Random springs in a harmonic two-sublattice square lattice: the zero-point energy

Atoms of mass 1 (A) and 2 (B) on the infinite two-sublattice square lattice (A and B sites alternate as on a chessboard) have one displacement x each. An A site (1/2 of all) has 4 neighbours, and a B site has 4 neighbours. A bond costs ½K(x_i − x_j)², with K = 1. Independently, with probability 1/5, each bond has its stiffness multiplied by 4.
Bound the quantum ground-state energy per atom, e, with ħ = 1.

Bounds and ranges, including those in percent, are rounded outwards (lower ends down, upper ends up). Gaps and other percentages come from the printed bounds.

Let ξ = 1 or 4 be the factor on a bond's stiffness, so that ξ_k = ⟨ξᵏ⟩ = 1.6, 4, 13.6, 52. With D the force-constant matrix in mass-weighted coordinates, e = ½ tr √D per atom. This is 0.81888 to 0.81892 if every ξ = 1, and 1.63777 to 1.63783 if every ξ = 4. It is jointly concave in the ξ's and, as a trace norm, jointly convex in their square roots. By Jensen's inequality, the uniform crystal with ξ = 1.6 gives e ≤ 1.0359, and that with ξ = 1.44 = ⟨√ξ⟩² gives e ≥ 0.9826. The latter is also the energy of two pure domains, up to rounding.

At most μ₀ = 1 mode per atom can have ω > 0. The moments μ_k = tr Dᵏ per atom are sums over closed walks on the springs. Staying on one has the weight K(1/m_i + 1/m_j), and stepping to another at the same atom ±K/m. Using one bond j times brings a factor ξ_j:
μ₁ = 3ξ₁ = 4.8
μ₂ = (9/2)ξ₂ + (15/2)ξ₁² = 37.2
μ₃ = (27/4)ξ₃ + (135/4)ξ₁ξ₂ + (27/2)ξ₁³ = 363.096
μ₄ = (81/8)ξ₄ + (135/2)ξ₁ξ₃ + (321/8)ξ₂² + (249/2)ξ₁²ξ₂ + (59/4)ξ₁⁴ = 4008.8456

Now 2e sums ω over the modes, and μ_k sums ω²ᵏ. By Hölder's inequality, e ≤ ½√(μ₀μ₁) ≤ 1.0955 and e ≥ ½√(μ₁³/μ₂) ≥ 0.8621. Polynomials that are nonnegative for ω ≥ 0 and have no odd power beyond ω, summed over the modes, do better:
(ω − 1.5)²(ω − 3.5)²(ω² + 10ω + 30.25) = ω⁶ − 34.25ω⁴ + 576.4375ω² − 1312.5ω + 833.765625 ≥ 0, so 2625e ≤ 833.765625μ₀ + 576.4375μ₁ − 34.25μ₂ + μ₃, or e ≤ 1.0247.
ω(ω − 2)²(ω − 4)²(11ω³ + 132ω² + 556ω + 864) = 11ω⁸ − 456ω⁶ + 6576ω⁴ − 47360ω² + 55296ω ≥ 0, so 110592e ≥ 47360μ₁ − 6576μ₂ + 456μ₃ − 11μ₄, or e ≥ 0.9419.

Such polynomials with n double roots need the moments up to μ_2n, and the best roots are Gauss nodes. The moments are exact, from an expansion in the fluctuations of ξ with the listed number of terms.
n | μ_2n/μ_(2n−1) | terms | e ≥ | e ≤ | gap/upper bound | seconds from n − 1 to n
2 | 11.0 | 222 | 0.959 | 1.024 | 6.3% | 0.003
3 | 12.6 | 1638 | 0.9863 | 1.0131 | 2.6% | 0.008
4 | 13.7 | 11416 | 0.9955 | 1.0097 | 1.4% | 0.04
5 | 14.6 | 76856 | 1.0002 | 1.0083 | 0.80% | 0.3
6 | 15.3 | 506640 | 1.0020 | 1.0076 | 0.56% | 3
7 | 15.9 | 3294360 | 1.0035 | 1.0071 | 0.36% | 22
In all, 1.0035 ≤ e ≤ 1.0071.

The random mixture lies 2.1% to 2.5% above two pure domains. At other probabilities, with n = 6:
probability | μ₁ | μ₂ | e ≥ | e ≤ | excess over domains
0.1 | 3.9 | 23.925 | 0.9098 | 0.9152 | 0.9% to 1.7%
0.25 | 5.25 | 44.34375 | 1.0472 | 1.0526 | 2.3% to 2.9%
0.5 | 7.5 | 85.125 | 1.2614 | 1.2660 | 2.6% to 3.1%
0.75 | 9.75 | 134.34375 | 1.4570 | 1.4608 | 1.6% to 2.0%
0.9 | 11.1 | 167.925 | 1.5661 | 1.5693 | 0.6% to 0.9%